Exactly solvable pieces for the spin-1/2 Heisenberg model on the Cairo pentagonal lattice with centred pentagons, J = (1, 1, 1, 1, 1)

Spins 1/2 sit on the infinite Cairo pentagonal lattice with centred pentagons. Its 2D cell has ten sites (A1, A2, B1 to B4, C1 to C4), and B3(0,−1) is B3 shifted by (0,−1) cells. Each cell's 30 bonds form five symmetry classes:
class 1, J₁ = 1: A1–B1, A1–B2, A1–B3(0,−1), A1–B4, A2–B1(1,1), A2–B2(1,0), A2–B3, A2–B4 (making a connected net)
class 2, J₂ = 1: B1–B4(−1,0), B2–B3 (making dimers)
class 3, J₃ = 1: A1–C1, A1–C2, A1–C3, A1–C4, A2–C1, A2–C2(0,1), A2–C3(1,1), A2–C4(1,0) (spokes, making a connected net)
class 4, J₄ = 1: B1–C3, B2–C4, B3–C2(0,1), B4–C1 (spokes, making dimers)
class 5, J₅ = 1: B1–C2(−1,0), B1–C4, B2–C1, B2–C3(0,1), B3–C1, B3–C3(0,1), B4–C2, B4–C4(1,0) (spokes, making squares)
H = Σ J Sᵢ·Sⱼ counts each bond once, with ħ = 1. Bound the ground-state energy per site, e.

Decimal bounds are rounded outwards (lower ones down, upper ones up). Gaps and percentages come from the printed numbers.

Let cₖ be the mean of ⟨S·S⟩ over class k. The classes have 4/5, 1/5, 4/5, 2/5 and 4/5 bonds per site, so e = (4/5)c₁ + (1/5)c₂ + (4/5)c₃ + (2/5)c₄ + (4/5)c₅. An operator inequality on a small piece, averaged over its symmetry copies, constrains c₁, c₂, c₃, c₄ and c₅ in any state. Minimizing e under such constraints gives a lower bound. A piece's sites are numbered as listed, and a sum of spins shares its letter with its quantum number.

Single bonds allow −3/4 ≤ c₁, c₂, c₃, c₄, c₅ ≤ 1/4, so e ≥ −9/4, with the optimum c = (−3/4, −3/4, −3/4, −3/4, −3/4).

Stars.
(a) On the five-arm star {C1, A1, A2, B2, B3, B4}, K = S₂+…+S₆ and T = S₁+K give S₁·K = (1/2)T(T+1) − (1/2)K(K+1) − 3/8, with minimum −7/4 at (K, T) = (5/2, 2) (next −5/4 at (3/2, 1), then −3/4 at (1/2, 0)). Its bonds 1–2, 1–3 (class 3), 1–6 (class 4) and 1–4, 1–5 (class 5) give 2c₃ + c₄ + 2c₅ ≥ −7/4, which the last optimum's −15/4 violates.
(b) On the six-arm star {B1, A1, C3, C4, B4(−1,0), C2(−1,0), A2(−1,−1)}, K = S₂+…+S₇ and T = S₁+K give S₁·K = (1/2)T(T+1) − (1/2)K(K+1) − 3/8, with minimum −2 at (K, T) = (3, 5/2) (next −3/2 at (2, 3/2), then −1 at (1, 1/2)). Its bonds 1–2, 1–7 (class 1), 1–5 (class 2), 1–3 (class 4) and 1–4, 1–6 (class 5) give 2c₁ + c₂ + c₄ + 2c₅ ≥ −2, which the last optimum's −9/2 violates.
(c) On the eight-arm star {A1, B1, B2, B4, C1, C2, C3, C4, B3(0,−1)}, K = S₂+…+S₉ and T = S₁+K give S₁·K = (1/2)T(T+1) − (1/2)K(K+1) − 3/8, with minimum −5/2 at (K, T) = (4, 7/2) (next −2 at (3, 5/2), then −3/2 at (2, 3/2)). Its bonds 1–2, 1–3, 1–4, 1–9 (class 1) and 1–5, 1–6, 1–7, 1–8 (class 3) give 4c₁ + 4c₃ ≥ −5/2, which the last optimum's −6 violates.
By (a), (b) and (c), e = (1/5)(2c₃ + c₄ + 2c₅) + (1/5)(2c₁ + c₂ + c₄ + 2c₅) + (1/10)(4c₁ + 4c₃) ≥ −7/20 − 2/5 − 1/4 = −1, now at c = (−5/16, −1/4, −5/16, −1/4, −7/16).

Simplices.
(d) On the triangle {A1, B2, C1}, T = S₁+S₂+S₃ gives S₁·S₂ + S₁·S₃ + S₂·S₃ = (1/2)T(T+1) − 9/8, with minimum −3/4 at T = 1/2 (next 3/4 at 3/2). Its bonds 1–2 (class 1), 1–3 (class 3) and 2–3 (class 5) give c₁ + c₃ + c₅ ≥ −3/4, which the last optimum's −17/16 violates.
(e) The triangle {B1, C4, B4(−1,0)} has the levels of (d). Its bonds 1–3 (class 2) and 1–2, 2–3 (class 5) give c₂ + 2c₅ ≥ −3/4, which the last optimum's −9/8 violates.
(f) The triangle {A1, B1, C3} has the levels of (d). Its bonds 1–2 (class 1), 1–3 (class 3) and 2–3 (class 4) give c₁ + c₃ + c₄ ≥ −3/4, which the last optimum's −7/8 violates.
By (d), (e) and (f), e = (2/5)(c₁ + c₃ + c₅) + (1/5)(c₂ + 2c₅) + (2/5)(c₁ + c₃ + c₄) ≥ −3/10 − 3/20 − 3/10 = −3/4, now at c = (−1/24, −1/12, −3/8, −1/3, −1/3).

Complete multipartite pieces gain nothing, as c = (−1/24, −1/12, −3/8, −1/3, −1/3) still satisfies all 5 inequalities kept for these pieces, which aren't listed here.

Pieces with weighted inner bonds.
(g) On the bow tie {C1, A1, B4, B2, B3}, K = S₂+S₃, L = S₄+S₅, M = K+L and T = S₁+M give 2S₁·M + S₄·S₅ + S₂·S₃ = T(T+1) − M(M+1) + (1/2)L(L+1) + (1/2)K(K+1) − 9/4, with minimum −5/2 at (K, L, M, T) = (0, 1, 1, 1/2) and (1, 1, 2, 3/2) (next −3/2 at (0, 0, 0, 1/2) and (1, 1, 1, 1/2)), up to swapping like groups of sites. Its bonds 2–3 (class 1), 4–5 (class 2), 1–2 (class 3), 1–3 (class 4) and 1–4, 1–5 (class 5), counted with their weights, give c₁ + c₂ + 2c₃ + 2c₄ + 4c₅ ≥ −5/2, which the last optimum's −23/8 violates.
(h) On the three-triangle windmill {B1, A1, C3, C4, B4(−1,0), C2(−1,0), A2(−1,−1)}, K = S₂+S₃, L = S₄+S₅, M = S₆+S₇, N = K+L+M and T = S₁+N give 2S₁·N + S₆·S₇ + S₄·S₅ + S₂·S₃ = T(T+1) − N(N+1) + (1/2)M(M+1) + (1/2)L(L+1) + (1/2)K(K+1) − 3, with minimum −13/4 at (K, L, M, N, T) = (0, 0, 1, 1, 1/2), (0, 1, 1, 2, 3/2) and (1, 1, 1, 3, 5/2) (next −9/4), up to swapping like groups of sites. Its bonds 1–2, 1–7 (class 1), 1–5 (class 2), 2–3, 6–7 (class 3), 1–3 (class 4) and 1–4, 1–6, 4–5 (class 5), counted with their weights, give 4c₁ + 2c₂ + 2c₃ + 2c₄ + 5c₅ ≥ −13/4, which the last optimum's −41/12 violates.
(i) On the four-triangle windmill {A1, B1, C4, B2, C1, B4, C2, C3, B3(0,−1)}, K = S₂+S₃, L = S₄+S₅, M = S₆+S₇, N = S₈+S₉, P = K+L+M+N and T = S₁+P give 2S₁·P + S₈·S₉ + S₆·S₇ + S₄·S₅ + S₂·S₃ = T(T+1) − P(P+1) + (1/2)N(N+1) + (1/2)M(M+1) + (1/2)L(L+1) + (1/2)K(K+1) − 15/4, with minimum −4 at (K, L, M, N, P, T) = (0, 0, 0, 1, 1, 1/2), (0, 0, 1, 1, 2, 3/2), (0, 1, 1, 1, 3, 5/2) and (1, 1, 1, 1, 4, 7/2) (next −3), up to swapping like groups of sites. Its four class-1, four class-3 and four class-5 bonds, counted with their weights, give 8c₁ + 8c₃ + 4c₅ ≥ −4, which the last optimum's −14/3 violates.
(j) The four-triangle windmill {A1, B1, C3, B2, C4, B4, C1, C2, B3(0,−1)} has the levels of (i). Its four class-1, four class-3 and four class-4 bonds, counted with their weights, give 8c₁ + 8c₃ + 4c₄ ≥ −4, which the last optimum's −14/3 violates.
By (g), (h), (i) and (j), e = (1/10)(c₁ + c₂ + 2c₃ + 2c₄ + 4c₅) + (1/20)(4c₁ + 2c₂ + 2c₃ + 2c₄ + 5c₅) + (3/80)(8c₁ + 8c₃ + 4c₅) + (1/40)(8c₁ + 8c₃ + 4c₄) ≥ −1/4 − 13/80 − 3/20 − 1/10 = −53/80, now at c = (−3/32, −3/16, −17/64, −9/32, −9/32).

Trial states give upper bounds.
Point the spins in a plane, with A1 at 0°, A2 at 5°, B1 at 250°, B2 at 245°, B3 at 255°, B4 at 250°, C1 at 110°, C2 at 115°, C3 at 110°, C4 at 105°, and turn them by 10° and 0° per cell along the two axes. Then c₁ = (1/16)cos 105° + (1/8)cos 110° + (1/16)cos 115°, c₂ = (1/4)cos 10°, c₃ = (1/16)cos 105° + (1/8)cos 110° + (1/16)cos 115°, c₄ = (1/4)cos 140° and c₅ = (1/8)cos 135° + (1/8)cos 145°, so e ≤ −0.3165.
Put C1, C2, C3 and C4 down and A1, A2, B1, B2, B3 and B4 up in every cell. Then 0 of 8, 0 of 2, 8 of 8, 4 of 4 and 8 of 8 bonds are antiparallel, so c = (1/4, 1/4, −1/4, −1/4, −1/4) and e ≤ −1/4 = −0.25.
On each antiparallel bond, with i up and j down, now apply exp(−2iθ SˣᵢSʸⱼ), and write s = sin θ, u = cos θ. These gates commute, and a partner of spin S shortens a site's mean spin by u^(2S). Summing 2S over a site's partners gives m = 4 (A1, A2), 3 (B1, B2, B3, B4) and 5 (C1, C2, C3, C4). With g = uᵐ⁻¹, a gated bond's ⟨S·S⟩ is multiplied by gᵢgⱼ + s(gᵢ + gⱼ), and any other's by u^(2S) for each partner that its ends don't share:
  c₁ = (1/4)u³
  c₂ = (1/4)u²
  c₃ = −(1/4)u⁷ − (1/4)su³ − (1/4)su⁴
  c₄ = −(1/4)u⁶ − (1/4)su² − (1/4)su⁴
  c₅ = −(1/4)u⁶ − (1/4)su² − (1/4)su⁴
At s = 0.3, c ≈ (0.2170, 0.2275, −0.3069, −0.3188, −0.3188) and e ≤ −0.4089.
Or isolate the braced squares {A1, B1, C3, C4} and {B3, C1, A2, B2} and the bond {B4, C2}, repeated in every cell. Rotation-averaged ground states make all other bonds vanish. On {A1, B1, C3, C4}, K = S₃+S₄ and T = S₁+S₂+K give S₁·S₂ + S₁·K + S₂·K = (1/2)T(T+1) − (1/2)K(K+1) − 3/4, with minimum −7/4 at (K, T) = (1, 0). So e ≤ (−2 × 7/4 − 3/4)/10 = −17/40 = −0.425.

Each row keeps the pieces above it, except in the last column. Gaps run from the exact fractions above to the −17/40 of the product of pieces, relative to its magnitude.
pieces added | inequalities kept for these pieces (the strongest for each left side) | e ≥ | gap | e ≥ from these and single bonds
single bonds | 10 | −2.2500 | 429% | −2.2500
stars | 43 | −1.0000 | 135% | −1.0000
simplices | 3 | −0.7500 | 76% | −0.7500
complete multipartite pieces | 5 | −0.7500 | 76% | −1.5000
pieces with weighted inner bonds | 164 | −0.6625 | 56% | −0.6625
The last column also rests on:
  2c₁ + 2c₃ ≥ −2, from equal weights on the square {A1, A2, B4, C1} (opposite corners first)
  2c₃ + c₄ + c₅ ≥ −2, from equal weights on the square {A1, B1, C3, C4} (opposite corners first)
  c₁ + c₂ + c₃ + c₅ ≥ −2, from equal weights on the square {A1, B3, B2, C1} (opposite corners first)
  2c₁ + c₄ + c₅ ≥ −2, from equal weights on the square {A1, C1, B2, B4} (opposite corners first)
  4c₅ ≥ −2, from equal weights on the square {B1, B4(−1,0), C4, C2(−1,0)} (opposite corners first)
  for complete multipartite pieces, e = (1/10)(2c₁ + 2c₃) + (1/5)(2c₃ + c₄ + c₅) + (1/5)(c₁ + c₂ + c₃ + c₅) + (1/5)(2c₁ + c₄ + c₅) + (1/20)(4c₅) ≥ −1/5 − 2/5 − 2/5 − 2/5 − 1/10 = −3/2
Of the inequalities kept in all rows together, 200 aren't printed above, as no bound in the table needs them.

So −0.6625 ≤ e ≤ −0.4250. With e ≤ −17/40, single bonds and the lettered inequalities force −0.500 ≤ c₅ ≤ 0.157.

Varying J₅ alone also uses:
  4c₁ + 2c₃ + 4c₅ ≥ −5/2, from weights 2 (1–2, 1–3, 1–4, 1–5) and 1 (2–3, 4–5) on the bow tie {B1, A1, C4, C2(−1,0), A2(−1,−1)}
  2c₁ + 4c₃ + 4c₅ ≥ −5/2, from weights 2 (1–2, 1–3, 1–4, 1–5) and 1 (2–3, 4–5) on the bow tie {C1, A1, B2, A2, B3}
  3c₁ + 2c₃ + 3c₄ + 6c₅ ≥ −4, from weights 3 (1–2, 1–3, 1–4, 1–5) and 1 (3–4, 3–5) on the 5-site piece {B1, C2(−1,0), A1, C3, C4}
  2c₁ + 4c₃ + 2c₄ + 4c₅ ≥ −3, from weights 2 (1–2, 1–3, 1–4, 1–5, 1–6) and 1 (3–4, 5–6) on the 6-site piece {C1, B2, A1, B4, A2, B3}
The bound is then a broken line:
J₅ | optimal c | e ≥
0 to 1/2 | (−3/16, −3/4, −5/16, 0, 0) | −11/20
1/2 to 1 | (−3/32, −3/16, −17/64, −9/32, −9/32) | −7/16 − (9/40)J₅
1 to 5/4 | (−1/8, −1/16, −7/32, −5/16, −5/16) | −33/80 − (1/4)J₅
5/4 to 35/24 | (−3/20, 3/40, −3/20, −1/4, −2/5) | −13/40 − (8/25)J₅
35/24 to 11/6 | (−5/36, 1/12, −5/36, −1/4, −5/12) | −11/36 − (1/3)J₅
11/6 to 2 | (−1/8, 1/8, −1/8, −1/4, −7/16) | −11/40 − (7/20)J₅